Extending a lower bound as orbitals are added: 7 electrons in 6 orbitals of the radical O[CH]C=S with its O–C2 bond stretched to 2.80 Å

The radical C₂H₃OS (SMILES O[CH]C=S, with its heavy atoms numbered from the left), with its O–C2 bond stretched from 1.32 to 2.80 Å. Bond lengths in Å: C2–C3 1.36. We keep 7 electrons in 6 localized ROHF/6-31G* orbitals of the doublet, and freeze the other 32. Filled in the mean field: 1 = σ(O–C2), 2 = p(O), 3 = π(C2–C3). Half filled: 4 = p(C2) − p(S). Empty: 5 = σ*(O–C2), 6 = π*(C2–C3).

Let a_p and b_p remove an up and a down electron from orbital p, and E_pq = a_p†a_q + b_p†b_q. Then H = Σ h_pq E_pq + ½ Σ (pq|rs) (E_pq E_rs − δ_qr E_ps) is defined by these rounded integrals, with h_pq = h_qp and (pq|rs) = (qp|rs) = (rs|pq). Any others are set to zero. That can drop small repulsion integrals, apart from their mean field, which we add to h. With that and the rounding, this H is only a model of the active space. Energies are in millihartree.
h11 = −2421, h22 = −2648, h33 = −1935, h44 = −1549, h55 = −2212, h66 = −1649, h15 = −275, h23 = −4, h24 = 7, h26 = 15, h34 = −75, h36 = −66, h46 = −122
(11|11) = 461, (11|22) = 490, (11|33) = 239, (11|44) = 175, (11|55) = 431, (11|66) = 255, (22|22) = 776, (22|33) = 156, (22|44) = 139, (22|55) = 390, (22|66) = 160, (33|33) = 427, (33|44) = 276, (33|55) = 318, (33|66) = 441, (44|44) = 418, (44|55) = 203, (44|66) = 269, (55|55) = 488, (55|66) = 350, (66|66) = 482
(12|12) = 22, (13|13) = 5, (14|14) = 2, (15|15) = 194, (16|16) = 8, (25|25) = 15, (34|34) = 47, (35|35) = 9, (36|36) = 122, (45|45) = 3, (46|46) = 35, (56|56) = 14
(11|15) = 81, (11|24) = −2, (11|26) = −4, (11|34) = 33, (11|36) = 44, (11|46) = 34, (22|15) = 220, (22|24) = −5, (22|26) = −12, (22|34) = 10, (22|36) = 19, (22|46) = 12, (33|15) = −98, (33|26) = 4, (33|34) = 47, (33|36) = −28, (33|46) = 30, (44|15) = −40, (44|34) = −56, (44|36) = −8, (44|46) = −42, (55|15) = −30, (55|26) = −2, (55|34) = 60, (55|36) = 70, (55|46) = 58, (66|15) = −114, (66|26) = 4, (66|34) = 59, (66|36) = −20, (66|46) = 42
(12|25) = 18, (13|14) = 3, (13|16) = 5, (13|35) = −6, (13|45) = −3, (13|56) = −7, (14|16) = 3, (14|35) = −3, (14|45) = −2, (14|56) = −4, (15|24) = −2, (15|26) = −6, (15|34) = −30, (15|36) = −34, (15|46) = −29, (16|35) = −7, (16|45) = −4, (16|56) = −9, (23|36) = 2, (34|36) = 25, (34|46) = 35, (35|45) = 5, (35|56) = 10, (36|46) = 39, (45|56) = 6

We have numbered the empty orbitals roughly in order of falling occupation, from a preliminary diagonalization of the whole active space. We begin with orbitals 1 to 5, dropping every term of H that has another, and then bring back orbital 6. H, E₀, the operators and the sums over orbitals always refer to the orbitals kept so far.

E₀ is the lowest energy of this finite-basis H for 7 electrons with total spin 1/2. ⟨H⟩ is linear in the moments γ_pq = ⟨E_pq⟩ and Γ(pq|rs) = ⟨E_pq E_rs⟩ − δ_qr γ_ps, the spin-free one- and two-electron reduced density matrices (RDMs). As H is real, we can take the state to be real, with γ_pq = γ_qp and Γ(pq|rs) = Γ(rs|pq) = Γ(qp|sr). Minimizing ⟨H⟩ over all values of the moments that meet a chosen set of necessary conditions is a semidefinite program, and gives a lower bound (the variational 2-RDM method, or bootstrap).

Our operators are the excitations E_pq, the triplet excitations M_pq = √6 b_p†a_q, the singlet pairs S_pq = b_q a_p + b_p a_q, the triplet pairs T_pq = √6 a_q a_p, the hole pairs S† and T†, and c_p = √2 a_p and c†. The square roots only clear fractions. Averaging a state over all directions of its spin leaves γ and Γ unchanged, so we always do so, for trial states too. Then γ and Γ determine the averages of our operators' products. Normal ordering gives
⟨E_pq†E_rs⟩ = δ_pr γ_qs + Γ(qp|rs)
⟨M_pq†M_rs⟩ = 3δ_pr γ_qs − Γ(qp|rs) − 2Γ(qs|rp)
⟨S_pq†S_rs⟩ = Γ(pr|qs) + Γ(ps|qr)
⟨T_pq†T_rs⟩ = Γ(pr|qs) − Γ(ps|qr)

The N-representability conditions that we impose are:
- Sum rules, two for the number of electrons and one for the total spin: Σ γ_pp = 7, Σ_r Γ(pq|rr) = 6γ_pq and Σ Γ(pq|qp) = −12.
- Box bounds: 0 ≤ γ_pp ≤ 2, 0 ≤ Γ(pp|qq) ≤ 4, and any other γ is within ±1 and Γ within ±2.
- ⟨A†A⟩ ≥ 0 for each single operator A above.
- The square O†O has ⟨O†O⟩ ≥ 0 for every real combination O of the operators in a chosen basis, so that their moment matrix ⟨A†B⟩ is positive semidefinite. It has a block for each type of operator, and the constant 1 counts as type E. Complete blocks give the P (S, T), Q (S†, T†) and G (E, M) conditions.

This H is small enough to diagonalize, so we do that first. To make a trial state, we take the main kets of the exact lowest state, and optimize and round their amplitudes. This trial state, which we don't normalize, gives an upper bound. In its kets, pq creates the singlet pair a_p†b_q† + a_q†b_p†, pp creates a_p†b_p†, and a lone p creates a_p†.
ψ = 50|11 22 33 4⟩ − 22|22 33 55 4⟩ − 5|15 22 33 4⟩ + 3|11 22 44 3⟩ − 3|22 44 55 3⟩ − 2|15 22 44 3⟩
Its energy is U ≈ −9361.509, and its correlation energy, counted from its first ket, is 86. The orbitals hold 1.66, 2.00, 1.99, 1.01 and 0.34 electrons. By the gap we mean U minus the lower bound, and by a gain or loss a rise or fall of the lower bound. We also solve with complete blocks beforehand, and use that bound and E₀ to judge our progress and decide when to stop.

We start with the operators that come nearest to annihilating ψ, those whose ⟨A†A⟩ in ψ is under 0.7 times its average over all states with this number and spin:
Block E: all but the constant, E11, E22, E33, E41, E42, E43, E51, E52, E53 and E54
Block M: all but M12, M13, M15, M41, M42, M43, M44, M51, M52, M53 and M54
Block S: S15, S25, S35, S44, S45, S55
Block S†: all but S11†, S14†, S45† and S55†
Block T: T15, T25, T35, T45
Block T†: all but T14† and T45†
Block c: c5
Block c†: c1†, c2†, c3†
The bound is then −10423.

At each step we look for single operators or small groups that would rule out the current minimizer, and shortlist them, mainly by cheap estimates that use ψ. We try each candidate by solving again, and keep the one that raises the bound most per operator. Those that we show or work through are picked afterwards: the winner, and a sample that favours large gains and violations. Choices are made before rounding, and ties or very near ties are broken arbitrarily. Gains, losses and computed bounds follow from the rounded gaps, so a very small gain or loss shows as zero. Moments, matrix entries, weights and other diagnostics are each rounded from unrounded values, so they can disagree in the last digits, or show as zero when small. Numbers are computed in floating point unless they are called proved. Proved bounds are rounded outwards, and the windows between them come from the printed numbers, as do percentages. By the minimizer we mean the optimal moments, taken near their analytic centre if they aren't unique.

In tables, O combines the new operators, and perhaps some already in the basis, so that its square has a negative average at the minimizer.

Steps 1 and 2, showing only what we keep:
step | gap | add | O | ⟨O†O⟩ | in ψ | gain
1 | 1061 | E51 | E51 + 0.7 E15 − 0.7 E34 | −4.7 | 0.78 | 534
2 | 527 | S11† | S11† + S44† | −8.0 | 0.64 | 322

The dual solution is a certificate: it writes ⟨H⟩ as the bound plus nonnegative terms, such as weighted squares. A term's slack is its value in ψ, so the slacks add up to the gap and show where the bound, or ψ, falls short. In a tight certificate, an operator's square can therefore have a large weight only if the operator nearly annihilates ψ. A certificate's split into squares isn't unique, so squares that we quote in different places can come from different splits.

Step 3. The gap is 204.9. We try 39 candidates, and show 8.
Terms with most slack, taking at most one from each block: the square of E15 + 0.89 E51 − 0.25 E34 + 0.22 E55 + … with weight 95 has 50; 15(2 + Γ(25|25)) has 30; the square of S11† + 0.89 S15† + 0.08 S22† + 0.05 S34† + … with weight 55 has 22.
add | O | ⟨O†O⟩ | in ψ | gain
E53 | E53 + 0.8 E35 + 0.7 E45 | −4.6 | 1.8 | 45.8
M51 | M34 + 0.8 M51 | −4.5 | 3.2 | 17.9
M53 | M45 − 0.8 M53 | −7.7 | 3.7 | 37.7
S14 | S45 − 0.9 S14 | −1.2 | 0.93 | 2.5
S34 | S55 + 0.9 S34 | −5.5 | 1.5 | 19.6
S14†, S45† | S14† − S45† | −4.3 | 0.90 | 22.3
S45† | S13† − 0.9 S45† | −3.2 | 0.62 | 11.1
S55† | S22† + S55† | −7.8 | 3.3 | 137.8
We keep S55†, which puts a singlet pair into σ*(O–C2). To see why S11† and S55† go together, note that S11†|22 33 55 4⟩ = S55†|11 22 33 4⟩. These kets have amplitudes −22 and 50 in ψ, so they cancel in S11† + 0.44 S55†. Its square averages to 0.0037 in ψ, against 0.64 for S11† alone. The new certificate has S55† in the square of S11† + 0.66 S55† − 0.18 S15† + 0.11 S22† + …, with weight 51, and its cross terms with S55† supply 134 of the coefficient 194 of Γ(15|15) in ⟨H⟩.

Steps 4 to 11, showing only what we keep:
step | gap | add | O | ⟨O†O⟩ | in ψ | gain
4 | 67.1 | M41 | M45 + 0.9 M41 | −5.8 | 2.3 | 27.9
5 | 39.2 | E22 | E15 + 0.7 E22 − 0.6 E44 + 0.6 E51 | −1.4 | 0.49 | 15.7
6 | 23.51 | E33 | E15 + 0.8 E22 − 0.7 E33 + 0.5 E51 | −0.30 | 0.046 | 12.90
7 | 10.61 | 1 | E44 − 0.2 E55 − 0.9 | −0.019 | 0.030 | 2.89
8 | 7.72 | E54 | E14 − 0.8 E54 | −0.77 | 0.64 | 1.07
9 | 6.65 | E43 | E15 + 0.4 E51 − 0.2 E43 − 0.2 E55 + 0.1 E33 | −0.018 | 0.029 | 1.16
10 | 5.49 | S45† | S13† − 0.4 S45† | −0.11 | 0.11 | 0.85
11 | 4.64 | M15 | M11 − 0.3 M15 | −0.048 | 0.0074 | 0.67

With 11 operators added, the gap is 3.97. We stop here, and accept this gap against the 2.274 that complete blocks would leave. We try removing each operator in turn, and drop 29 that add little. We keep these, with a gap of 4.17:
Block E: all but E11, E12, E32, E35, E41, E42, E52 and E53
Block M: M11, M14, M15, M21, M23, M31, M33, M34, M35, M41, M45
Block S†: all but S14† and S24†
Block T†: T12†, T25†

The sum-of-squares certificate for the conditions that we chose, rounded to rational numbers and verified in exact arithmetic, proves E₀ ≥ −9365.69.

With the trial state, we have proved −9365.69 ≤ E₀ ≤ −9361.50, a window of 4.19, or 4.9% of ψ's correlation energy. Our earlier diagonalization gave E₀ ≈ −9362.25, so the lower bound is off by 3.44 and the upper by 0.75.

Now bring back orbital 6, π*(C2–C3). That can lower E₀, so the last lower bound need not hold.

As before, we first diagonalize H, solve with complete blocks, and make a trial state:
ψ = 50|11 22 33 4⟩ − 21|22 33 55 4⟩ − 9|11 22 66 4⟩ − 7|15 22 33 4⟩ + 6|11 22 46 3⟩ + 3|11 22 44 3⟩ + 3|11 22 66 3⟩ − 3|22 33 45 1⟩ + 3|22 55 66 4⟩ + 2|11 22 36 4⟩ + 2|11 22 44 6⟩ + 2|13 22 44 5⟩ − 2|13 22 56 4⟩ − 2|22 44 55 3⟩ − 2|22 46 55 3⟩ − |22 33 56 1⟩
Its energy is U ≈ −9394.304, and its correlation energy, counted from its first ket, is 118. The orbitals hold 1.68, 2.00, 1.91, 1.00, 0.32 and 0.09 electrons.

With the basis that we have, the bound is −13117.

No operator in the basis acts on the new orbital yet. So for as long as box bounds account for over 30% of the gap, we try whole classes of operators that do, and keep the class that gains most per operator if it closes at least a fifth of the gap. The gap is 3723.
Terms with most slack: 125(2 − Γ(44|46)) has 247; 118(2 + Γ(36|55)) has 233.
The off-diagonal moments that lower the minimizer's energy most, relative to ψ, are Γ(36|55) = −2 (−0.03 in ψ; coefficient 140 in ⟨H⟩, counting every term with this moment), Γ(15|22) = −0.82 (−0.20 in ψ; coefficient 440 in ⟨H⟩), Γ(46|55) = −2 (0.01 in ψ; coefficient 116 in ⟨H⟩) and Γ(36|36) = −2 (−0.32 in ψ; coefficient 122 in ⟨H⟩).
add | gain
E16, E26, E36, E46, E56 | 2456
E16, E26, E36, E46, E56, E61, E62, E63, E64, E65, E66 | 3538
E61, E62, E63, E64, E65 | 2219
M16, M26, M36, M46, M56 | 945
M16, M26, M36, M46, M56, M61, M62, M63, M64, M65, M66 | 2334
M61, M62, M63, M64, M65 | 960
S16, S26, S36, S46, S56, S66 | 490
S16†, S26†, S36†, S46†, S56†, S66† | 2106
T16, T26, T36, T46, T56 | 3
T16†, T26†, T36†, T46†, T56† | 24
We keep E16, E26, E36, E46 and E56.

The gap is 1267.
Terms with most slack: 122(2 + Γ(36|36)) has 205; 96(2 − Γ(36|66)) has 191.
Off the diagonal, the energy is lowered most by Γ(15|22) = −0.78 (−0.20 in ψ; coefficient 440 in ⟨H⟩), Γ(34|66) = −2 (−0.02 in ψ; coefficient 118 in ⟨H⟩), Γ(36|36) = −2 (−0.32 in ψ; coefficient 122 in ⟨H⟩) and Γ(11|36) = −2 (−0.05 in ψ; coefficient 88 in ⟨H⟩).
add | gain
E61, E62, E63, E64, E65 | 590
E61, E62, E63, E64, E65, E66 | 1082
M16, M26, M36, M46, M56 | 215
M16, M26, M36, M46, M56, M61, M62, M63, M64, M65, M66 | 928
M61, M62, M63, M64, M65 | 221
S16, S26, S36, S46, S56, S66 | 321
S16†, S26†, S36†, S46†, S56†, S66† | 1012
T16, T26, T36, T46, T56 | 46
T16†, T26†, T36†, T46†, T56† | 6
We keep E61, E62, E63, E64, E65 and E66.

The gap is 185.4.
Terms with most slack: 20(2 + Γ(35|56)) has 40; 20(2 + Γ(35|65)) has 40.
Off the diagonal, the energy is lowered most by Γ(36|36) = −0.70 (−0.32 in ψ; coefficient 122 in ⟨H⟩), γ46 = 0.20 (0.03 in ψ; coefficient −244 in ⟨H⟩) and Γ(35|56) = −2 (0.00 in ψ; coefficient 20 in ⟨H⟩).
add | gain
M16, M26, M36, M46, M56 | 69.1
M16, M26, M36, M46, M56, M61, M62, M63, M64, M65, M66 | 140.4
M61, M62, M63, M64, M65 | 55.6
S16, S26, S36, S46, S56, S66 | 0.0
S16†, S26†, S36†, S46†, S56†, S66† | 143.3
T16, T26, T36, T46, T56 | 0.7
T16†, T26†, T36†, T46†, T56† | 2.6
We keep S16†, S26†, S36†, S46†, S56† and S66†.

If a square averages to −v at the minimizer, forcing it up to zero should raise the bound by about kv²/2, where k is its stiffness. A new operator often gains more than that, since it allows other squares too. One extra solve gives the stiffness of every square: 1/k = gᵀ(∇²Φ)⁻¹g, where g is the gradient of that average with respect to the independent moments, and Φ = −μ Σ log det is the interior-point solver's barrier, summed over the blocks and scalar inequalities, at the central path's point with μ = gap/200. These estimates can be a poor guide, so we leave them out at steps where box bounds account for much of the gap, and out of a step's table, or its set of worked examples, if that has an estimate far above the gap.

Step 1. The gap is 42.1. We try 29 candidates, and show 10.
Slack in each block or other part of the certificate, leaving out any that rounds to zero: single operators 5.9, E 21.8, M 2.0, S† 12.4.
(a) The minimizer has Γ(35|56) = −0.44 (0.00 in ψ; coefficient 20 in ⟨H⟩), Γ(33|55) = 0.64, Γ(35|53) = −0.31, Γ(36|55) = −0.02, Γ(55|66) = 0.08 and Γ(56|65) = −0.08. For O = S56 + 0.7 S35,
⟨O†O⟩ = [Γ(55|66) + Γ(56|65)] + 0.49[Γ(33|55) + Γ(35|53)] + 1.4[Γ(35|56) + Γ(36|55)] = 0.00 + 0.16 − 0.64 = −0.48, against 0.13 in ψ.
Adding S35 and S56 would give the enlarged matrix the lowest eigenvalue −0.32, whose eigenvector's square has stiffness 75, which suggests a gain of 3.8. They gain 2.6.
(b) The minimizer has γ55 = 0.37. For O = E35 + 0.8 E65,
⟨O†O⟩ = [γ55 + Γ(35|53)] + 0.64[γ55 + Γ(56|65)] + 1.6Γ(35|56) = 0.06 + 0.19 − 0.70 = −0.45, against 0.22 in ψ.
Adding E35 would give eigenvalue −0.38 and stiffness 81, so we expect 5.8. It gains 7.4.
Gains from other candidates: E41 → 0.8; M16 → 0.2; M36 and M55 → 3.7; M36 and M63 → 5.1; M51 → 0.7; M61 → 0.1; M65 → 1.3; S14† → 0.5.
We keep E35, which moves an electron from σ*(O–C2) to π(C2–C3). Since E35 puts an electron into the nearly full π(C2–C3), it nearly annihilates ψ, and its square averages to only 0.013 there. The new certificate has E35 in the square of E35 + 0.56 E56 − 0.51 E16 + 0.49 E65 + …, with weight 20, and its cross terms with E35 supply all of the coefficient 20 of Γ(35|56) in ⟨H⟩.

Step 2. The gap is 34.7. We try 30 candidates, and show 6.
add | lowest eigenvector of the enlarged matrix | eigenvalue −v | eigenvector's square in ψ | k | kv²/2 | gain
E53 | 0.8 E16 − 0.5 E56 + 0.2 E13 − 0.2 E53 + … | −0.077 | 0.067 | 360 | 1.1 | 1.8
M36 | 0.7 M11 + 0.4 M34 − 0.3 M36 − 0.3 M23 + … | −0.020 | 0.030 | 25 | <0.1 | 0.0
M36, M63 | 0.9 M36 − 0.4 M34 − 0.2 M63 + 0.2 M33 + … | −0.25 | 0.13 | 93 | 2.9 | 4.4
M43 | M33 − 0.2 M43 − 0.1 M23 + 0.07 M34 + … | −0.17 | 0.16 | 72 | 1.0 | 2.2
M44 | 0.7 M11 + 0.5 M34 − 0.3 M33 − 0.2 M44 + … | −0.12 | 0.16 | 22 | 0.2 | 0.4
T34†, T46† | T34† + 0.2 T46† | −0.10 | 0.12 | 710 | 3.6 | 2.8
We keep M36 and M63. Note that M36|11 22 66 4⟩ = −M63|11 22 33 4⟩. These kets have amplitudes −9 and 50 in ψ, so they cancel in M36 − 0.18 M63. Its square averages to 0.065 in ψ, against 0.22 for M36 alone. The new certificate has M63 in the square of M36 − 0.45 M34 − 0.23 M63 + 0.09 M11 + …, with weight 27, and its cross terms with M63 supply 38 of the coefficient 122 of Γ(36|36) in ⟨H⟩.

Step 3. The gap is 30.3. We try 30 candidates, and show 11.
Slack by part: single operators 3.5, E 20.1, M 3.1, S† 3.6.
Terms with most slack: the square of E36 − 0.88 E15 + 0.76 E46 + 1.3 + … with weight 66 has 7; the square of M36 − 0.43 M34 − 0.24 M63 + 0.14 M11 + … with weight 26 has 2.6.
(a) The minimizer has Γ(34|46) = −0.35 (−0.17 in ψ; coefficient 70 in ⟨H⟩), Γ(36|36) = −0.412 (−0.32 in ψ; coefficient 122 in ⟨H⟩), γ33 = 1.86, γ44 = 1.03, γ66 = 0.107, Γ(33|66) = 0.005, Γ(36|44) = −0.06, Γ(36|63) = 0.005 and Γ(44|44) = 0.09. For O = M36 − 0.2 M44 − 0.2 M63,
⟨O†O⟩ = [3γ66 − 2Γ(33|66) − Γ(36|63)] + 0.04[3γ44 − 3Γ(44|44)] + 0.04[3γ33 − 2Γ(33|66) − Γ(36|63)] + 0.32[2Γ(34|46) + Γ(36|44)] + 1.2Γ(36|36) = 0.306 + 0.113 + 0.223 − 0.243 − 0.494 = −0.095, against 0.067 in ψ.
Adding M44 would give eigenvalue −0.14 and stiffness 78, so we expect 0.8. It gains 2.9.
(b) The minimizer has Γ(34|66) = −0.09 (−0.02 in ψ; coefficient 118 in ⟨H⟩), Γ(46|64) = 0.10 (−0.02 in ψ; coefficient 35 in ⟨H⟩), Γ(36|64) = 0.01 and Γ(44|66) = 0.10. For O = T36 + T46,
⟨O†O⟩ = [Γ(33|66) − Γ(36|63)] + [Γ(44|66) − Γ(46|64)] + 2[Γ(34|66) − Γ(36|64)] = 0.000 + 0.000 − 0.200 = −0.200, against 0.077 in ψ.
Adding T36 and T46 would give eigenvalue −0.093 and stiffness 240, so we expect 1.0. They gain 1.6.
(c) The minimizer has Γ(35|56) = −0.151 (0.00 in ψ; coefficient 20 in ⟨H⟩), γ55 = 0.39, Γ(36|55) = −0.06 and Γ(55|55) = 0.31. For O = M36 − 0.8 M55 − 0.2 M63,
⟨O†O⟩ = [3γ66 − 2Γ(33|66) − Γ(36|63)] + 0.64[3γ55 − 3Γ(55|55)] + 0.04[3γ33 − 2Γ(33|66) − Γ(36|63)] + 1.28[2Γ(35|56) + Γ(36|55)] + 1.2Γ(36|36) = 0.31 + 0.15 + 0.22 − 0.46 − 0.49 = −0.27, against 0.10 in ψ.
Adding M55 would give eigenvalue −0.21 and stiffness 30, so we expect 0.7. It gains 1.1.
Gains from other candidates: E53 → 2.5; M25 → 0.0; M43 → 0.6; M44, M51 and M64 → 8.0; M46 → 1.8; M51 → 1.9; M66 → 0.3; T34† and T46† → 0.8.
We keep M44, which flips the spin in p(C2) − p(S).

Step 4. The gap is 27.37. We try 30 candidates, and show 9.
add | eigenvector | −v | in ψ | k | kv²/2 | gain
E41 | 0.6 E35 + 0.5 E56 − 0.3 E13 − 0.2 E41 + … | −0.027 | 0.093 | 280 | 0.10 | 0.35
E53 | 0.6 E16 − 0.4 E35 − 0.4 E56 − 0.2 E53 + … | −0.10 | 0.10 | 420 | 2.1 | 2.84
M26 | 0.8 M26 + 0.5 M11 + 0.2 M34 − 0.2 M15 + … | −0.036 | 0.034 | 11 | 0.01 | 0.03
M51 | 0.7 M36 − 0.6 M15 + 0.3 M51 + 0.2 M34 + … | −0.28 | 0.079 | 44 | 1.7 | 2.11
M55 | 0.8 M36 − 0.6 M55 + 0.2 M34 − 0.1 M15 + … | −0.18 | 0.045 | 39 | 0.63 | 1.22
M64 | 0.7 M36 + 0.4 M34 + 0.4 M11 − 0.2 M64 + … | −0.12 | 0.17 | 160 | 1.2 | 2.38
S14† | 0.9 S14† + 0.3 S16† − 0.2 S12† − 0.2 S13† + … | −0.10 | 0.16 | 5.3 | 0.03 | 0.28
S24† | 0.7 S24† − 0.4 S23† − 0.4 S36† + 0.3 S15† + … | −0.021 | 0.0061 | 21 | <0.01 | 0.08
T34, T36 | T36 − 0.1 T34 | −0.059 | 0.10 | 370 | 0.64 | 1.14
We keep E53, which moves an electron from π(C2–C3) to σ*(O–C2). The new certificate has E53 in the square of E16 − 0.91 E35 − 0.86 E56 − 0.28 E53 + …, with weight 13, and its cross terms with E53 supply −7.0 of the coefficient −14 of Γ(16|35) in ⟨H⟩.

Step 5. The gap is 24.53. We try 30 candidates, and show 7.
add | eigenvector | −v | in ψ | k | kv²/2 | gain
M51 | 0.6 M15 − 0.6 M36 − 0.3 M34 − 0.3 M51 + … | −0.21 | 0.066 | 37 | 0.82 | 1.11
M51, M55, M64 | 0.6 M15 − 0.5 M36 − 0.4 M34 + 0.3 M55 + … | −0.36 | 0.088 | 33 | 2.1 | 4.14
M66 | 0.8 M66 − 0.4 M36 + 0.3 M11 − 0.3 M34 + … | −0.12 | 0.093 | 100 | 0.72 | 2.25
S14† | 0.8 S14† + 0.5 S35† + 0.2 S16† − 0.2 S13† + … | −0.085 | 0.15 | 12 | 0.04 | 0.45
S24† | 0.7 S24† − 0.5 S23† + 0.3 S26† − 0.2 S36† + … | −0.022 | 0.0028 | 29 | 0.01 | 0.10
T15, T36, T46 | 0.6 T46 + 0.5 T36 − 0.5 T15 | −0.15 | 0.036 | 62 | 0.70 | 1.68
T36, T46 | 0.7 T36 + 0.7 T46 | −0.080 | 0.039 | 220 | 0.70 | 1.11
We keep M66, which flips the spin in π*(C2–C3).

Step 6. The gap is 22.28. We try 29 candidates, and show 9.
(a) The minimizer has Γ(15|15) = −0.73 (−0.68 in ψ; coefficient 194 in ⟨H⟩) and Γ(15|43) = −0.06 (−0.01 in ψ; coefficient −60 in ⟨H⟩). For A = M15, B = M34, C = M51 and D = M44,
⟨A†A⟩ = 3γ55 − 2Γ(11|55) − Γ(15|51) = 1.01
⟨A†B⟩ = −2Γ(13|45) − Γ(15|43) = 0.053, ⟨B†B⟩ = 3γ44 − 2Γ(33|44) − Γ(34|43) = 0.24
⟨A†C⟩ = −3Γ(15|15) = 2.20, ⟨B†C⟩ = −2Γ(14|35) − Γ(15|34) = −0.26, ⟨C†C⟩ = 3γ11 − 2Γ(11|55) − Γ(15|51) = 4.83
⟨A†D⟩ = −2Γ(14|45) − Γ(15|44) = −0.30, ⟨B†D⟩ = −3Γ(34|44) = 0.42, ⟨C†D⟩ = −2Γ(14|45) − Γ(15|44) = −0.30, ⟨D†D⟩ = 3γ44 − 3Γ(44|44) = 2.82
So O = A − 0.7B − 0.5C + 0.2D has ⟨O†O⟩ = −0.19, against 0.16 in ψ.
Adding M51 would give eigenvalue −0.19 and stiffness 42, so we expect 0.76. It gains 1.34.
(b) The minimizer has Γ(14|56) = 0.13 (0.00 in ψ; coefficient −8 in ⟨H⟩) and γ46 = 0.11 (0.03 in ψ; coefficient −244 in ⟨H⟩). For A = M16, B = M45 and C = M14,
⟨A†A⟩ = 3γ66 − 2Γ(11|66) − Γ(16|61) = 0.08
⟨A†B⟩ = −2Γ(14|56) − Γ(16|54) = −0.24, ⟨B†B⟩ = 3γ55 − 2Γ(44|55) − Γ(45|54) = 0.47
⟨A†C⟩ = 3γ46 − 2Γ(11|46) − Γ(14|61) = 0.27, ⟨B†C⟩ = −3Γ(14|54) = 0.02, ⟨C†C⟩ = 3γ44 − 2Γ(11|44) − Γ(14|41) = 0.76
So O = A + 0.4B − 0.3C has ⟨O†O⟩ = −0.14, against 0.15 in ψ.
Adding M16 would give eigenvalue −0.15 and stiffness 14, so we expect 0.16. It gains 0.24.
Gains from other candidates: E41 → 0.42; M16 and M65 → 0.73; M26 → 0.05; M55 → 0.68; M64 → 0.87; S14† → 0.18; T15, T36 and T46 → 0.90.
We keep M51, which moves an electron from σ(O–C2) to σ*(O–C2) and flips its spin. Note that M15|22 33 55 4⟩ = −M51|11 22 33 4⟩. These kets have amplitudes −21 and 50 in ψ, so they cancel in M15 − 0.42 M51. Its square averages to 0.033 in ψ, against 0.88 for M15 alone. The new certificate has M51 in the square of M15 − 0.5 M11 − 0.4 M51 − 0.38 M36 + …, with weight 8.9, and its cross terms with M51 supply −5.4 of the coefficient −14 of Γ(16|35) in ⟨H⟩.

With 24 operators added, the gap is 20.94. We stop here, and accept this gap against the 12.75 that complete blocks would leave. We try removing each operator in turn, and drop 9 that add little. We keep these, with a gap of 21.34:
Block E: all but E11, E12, E23, E25, E32, E41, E42 and E52
Block M: M11, M15, M21, M31, M33, M34, M35, M36, M44, M45, M51, M63, M66
Block S†: all but S14†, S16†, S24†, S35†, S45† and S56†
Block T†: T12†, T25†

The sum-of-squares certificate for the conditions that we chose, rounded to rational numbers and verified in exact arithmetic, proves E₀ ≥ −9415.65. These are some of its main squares:
weight | operator | slack
215 | E66 + 0.89 E33 + 0.49 E44 − 2.1 + … | 1.2
132 | E36 − 0.51 E15 − 0.28 E51 + 0.35 + … | 4.1
63 | E15 + 0.61 E22 + 0.44 E51 − 1.11 + … | 1.0
34 | M36 − 0.58 M66 − 0.34 M33 − 0.21 M44 + … | 3.0
15 | S11† + 0.46 S55† + 0.23 S34† + 0.17 S46† + … | 0.6
The sum E33 + E66 counts the electrons in π(C2–C3) and π*(C2–C3) together, and that number fluctuates much less than its parts: its variance is 0.011 in ψ, against 0.14 for E66 alone.

With the trial state, we have proved −9415.65 ≤ E₀ ≤ −9394.30, a window of 21.35, or 18% of ψ's correlation energy. Our earlier diagonalization gave E₀ ≈ −9396.88, so the lower bound is off by 18.77 and the upper by 2.58.

Here is a summary, with the gaps that complete blocks would leave, alone and with the T1 and T2 conditions (⟨O†O + OO†⟩ ≥ 0 for every cubic O):
orbitals | operators kept | gap | with P, Q and G | with T1 and T2 too
5 | 44 | 4.17 | 2.274 | 0.818
6 | 59 | 21.34 | 12.75 | 4.58